Casimir bounds for Mn₄ as a triangle with a dangling site

Site 1 is Mn⁴⁺ (s = 3/2); sites 2, 3, 4 are Mn³⁺ (s = 2). H = Σ J Sᵢ·Sⱼ over 4 bonds (model values, cm⁻¹):
J = 30 on 3–4
J = 20 on 1–2, 1–3
J = −20 on 2–3
Bound E₀, the lowest of its 500 energies, by splitting H into solvable pieces.

Bounds are rounded outwards (lower ones down, upper ones up). Gaps, the slack and its shares come from the printed numbers.

If H is a sum of pieces, E₀ is at least the sum of their lowest eigenvalues. S(A) sums the spins on the sites A, so S(A)² = Σ s(s+1) + 2Σ Sᵢ·Sⱼ. Two such spins of sizes a and b, coupled to c (written a ⊗ b → c), have S(A)·S(B) = [c(c+1) − a(a+1) − b(b+1)]/2.

Minimizing each bond, E₀ ≥ −2×20×(3/2)×(2 + 1) − 20×2×2 − 30×2×(2 + 1) = −440. That would need S₁·S(2,3) = −2×4.5 = −9, below its minimum −7.5.

A star is a site with some of its neighbours. A linear program shares the couplings among stars:
  20 S₁·S(2,3) ≥ −20×(3/2)×(4 + 1) = −150
  −20 S₂·S₃ ≥ −20×2×2 = −80
  30 S₃·S₄ ≥ −30×2×(2 + 1) = −180
So E₀ ≥ −150 − 80 − 180 = −410. Triangles such as S(1,2,3)² gain nothing.

Any state's mean energy bounds E₀ from above. A collinear state with 2, 3 down satisfies every bond and gives −120 − 80 − 2×60 = −320. In a coupled state Sᵢ acts as gᵢS(A) (projection theorem), with g = 1 at first. Joining A to B adds the energy K times the product S(A)·S(B), where K = Σ J gᵢgⱼ over the bonds between them:
  Align S(1,4) to 7/2: g = 3/7 for s = 3/2 and 4/7 for s = 2.
  Align S(2,3) to 4: g = 1/2, inner bonds −20×4 = −80.
  S(1,4) with S(2,3), 7/2 ⊗ 4 → 1/2: product (0.75 − 15.75 − 20)/2 = −17.5, K = 2×20×(3/7)×(1/2) + 30×(1/2)×(4/7) = 120/7, energy −300.
So E₀ ≤ −80 − 300 = −380, with S = 1/2.

method | certified E₀ | relative gap to −386.04
4 bonds | ≥ −440.00 | 14%
+ 6 stars | ≥ −410.00 | 6.2%
+ 1 triangle | ≥ −410.00 | 6.2%
+ mixtures of S(A)², S(B)², S(A)·S(B) (<0.1 s) | ≥ −410.00 | 6.2%
SDP, ⟨O†O⟩ ≥ 0 for O linear in the spins (6 moments, <0.1 s) | ≥ −489.74 | 27%
SDP, O quadratic (27 moments, <0.1 s) | ≥ −386.58 | 0.14%
collinear | ≤ −320.00 | 17%
coupled | ≤ −380.00 | 1.6%
diagonalization (blocks ≤ 15, <0.1 s) | −386.05 to −386.04 | 0

Uncertified ⟨Sᵢ·Sⱼ⟩ in the ground state (coupled state in brackets): −3.98 (−3.75) on 1–2, −3.43 (−3.75) on 1–3, 3.87 (4.00) on 2–3, −5.35 (−5.00) on 3–4. The last split's slack, −386.04 + 410 = 23.96, divides among its pieces by how far their means in that state (from unrounded correlations) exceed their minima:
piece | mean | minimum | share
30 S₃·S₄ | −160.5 | −180 | 81%
−20 S₂·S₃ | −77.3 | −80 | 11%
20 S₁·S(2,3) | −148.3 | −150 | 7%
Rounding makes the shares total 99%.

Diagonalization finds S = 1/2 for the ground state. It puts other total spins, led by 3/2, above −364.76, so at least 21.28 cm⁻¹ higher.